The first gap of a non-separable three-dimensional optical lattice, without searching the zone

An atom in the infinite continuum has H = −(∂x² + 1.5∂y² + 1.5∂z²) + V, of period 2π in each coordinate, with

V = −2 C₁ − 2.5 C₂ − 1.5 C₃ + C₄ + 0.2 C₅ + 0.4 C₆ − 0.4 C₇
C₁ = cos x
C₂ = cos y
C₃ = cos z
C₄ = cos 2x
C₅ = cos x cos y
C₆ = cos y cos z
C₇ = cos y cos 2z

All quantities are dimensionless, and Eₙ(k) is the nth Bloch level. Bound Δ = min E₂(k) − max E₁(k).

Bounds are rounded outwards (lower ones down, upper ones up). Percentages and bounds on Δ come from the printed numbers.

First compare with separable potentials. For factors in [−1, 1], a product falls short of 1 by at most the sum of their shortfalls, and is at most the mean of their squares. Both bounds are exact at the origin:

−1 + cos x + cos y ≤ C₅ ≤ 1/2 + (1/4) cos 2x + (1/4) cos 2y
−1 + cos y + cos z ≤ C₆ ≤ 1/2 + (1/4) cos 2y + (1/4) cos 2z
−1 + cos y + cos 2z ≤ C₇ ≤ 1/2 + (1/4) cos 2y + (1/4) cos 4z
V ≥ V₋ = −0.8 − 1.8 cos x + cos 2x − 1.9 cos y − 0.1 cos 2y − 1.1 cos z − 0.1 cos 4z
V ≤ V₊ = 0.7 − 2 cos x + 1.05 cos 2x − 2.9 cos y + 0.15 cos 2y − 1.5 cos z − 0.3 cos 2z

Their bands are sums of one-dimensional bands, whose edges are periodic or antiperiodic levels. Leaving out the constants:

axis | V₋: band 1 starts above | V₋: band 2 starts above | V₊: band 1 ends below
x | −0.742 | 0.188 | −0.844
y | −0.848 | 0.967 | −1.475
z | −0.339 | 0.805 | −0.589

So E₁ ≤ 0.7 − 0.844 − 1.475 − 0.589 = −2.208 and, exciting along x, E₂ ≥ −0.8 + 0.188 − 0.848 − 0.339 = −1.799. That proves Δ ≥ 0.409.

Next put walls at x, y, z = ±π. Every Bloch state is allowed by free (Neumann) walls, and every state within hard (Dirichlet) walls obeys any Bloch condition. So at all k, E₂ is at least the second free level N₂, and E₁ at most the first hard level D₁. The box's states separate by parity. Term by term V ≥ −(2×1 + 2.5×1 + 1.5×1 + 1×1 + 0.2×1 + 0.4×1 + 0.4×1) = −8, and subdividing the cell proves V ≥ v = −5.41.

The factor cosⁿ(x/2) vanishes on the walls, and has ⟨−∂x²⟩ = n²/(8n − 4) and ⟨cos hx⟩ = n!²/[(n − h)!(n + h)!]. The product with n = 2, 3 and 2 has kinetic energy 1/3 + 27/40 + 1/2, and ⟨C₁⟩ = 2/3, ⟨C₂⟩ = 3/4, ⟨C₃⟩ = 2/3, ⟨C₄⟩ = 1/6, ⟨C₅⟩ = 1/2, ⟨C₆⟩ = 1/2 and ⟨C₇⟩ = 1/8. So D₁ ≤ −2.283, which with the bound from V₋ gives Δ ≥ 0.484.

N₂ is the least of the second all-even free level and the other parities' lowest ones.

In large bases of sines and cosines, Ritz's method and a Schur complement, with V ≥ −5.41 on the omitted functions, give:

walls | first function | its energy | lowest level | second level
free | 1 | 0 | [−2.467, −2.466] | [−0.298, −0.297]
free | sin(z/2) | 1.125 | [−1.132, −1.131] | –
free | sin(y/2) | 1.625 | [−0.485, −0.484] | –
free | sin(x/2) | 1.25 | [−1.50952, −1.50951] | –
free | sin(y/2) sin(z/2) | 2.85 | [0.963, 0.964] | –
free | sin(x/2) sin(z/2) | 2.375 | [−0.176, −0.175] | –
free | sin(x/2) sin(y/2) | 2.925 | [0.531, 0.532] | –
free | sin(x/2) sin(y/2) sin(z/2) | 4.15 | [1.977, 1.978] | –
hard | cos(x/2) cos(y/2) cos(z/2) | −1.85 | [−2.37287, −2.37286] | –

So N₂ ≥ −1.50952, from the sin(x/2) level, D₁ ≤ −2.37286, and Δ ≥ 0.86334. Conversely, E₂ ≤ −1.50951 at k = (1/2, 0, 0) and E₁ ≥ −2.37287 at (1/2, 1/2, 1/2), so Δ ≤ 0.86336. Reflected in the walls, a box's states are Bloch states, and here the walls lose nothing within the precision. Smaller bases, with at least one function for each level, fall short of that upper bound on Δ as follows.

kinetic energy up to | free functions | N₂ ≥ | D₁ ≤ | Δ ≥ | relative shortfall | time
1 | 9 | −4.80 | −1.84 | −2.96 | 443% | 30 ms
2.5 | 23 | −3.68 | −1.84 | −1.84 | 313% | 0.1 s
5 | 53 | −2.17 | −2.30 | 0.13 | 85% | 34 ms
10 | 134 | −1.5127 | −2.3693 | 0.8566 | 0.78% | 35 ms
20 | 334 | −1.50954 | −2.37280 | 0.86326 | 0.012% | 53 ms

Moving one pair of walls to 0 and 2π gives N₂ ≥ −2.452 and D₁ ≤ −1.432 for x; N₂ ≥ −2.447 and D₁ ≤ −0.425 for y; N₂ ≥ −2.407 and D₁ ≤ −1.1 for z. Each of these fails to separate the bands.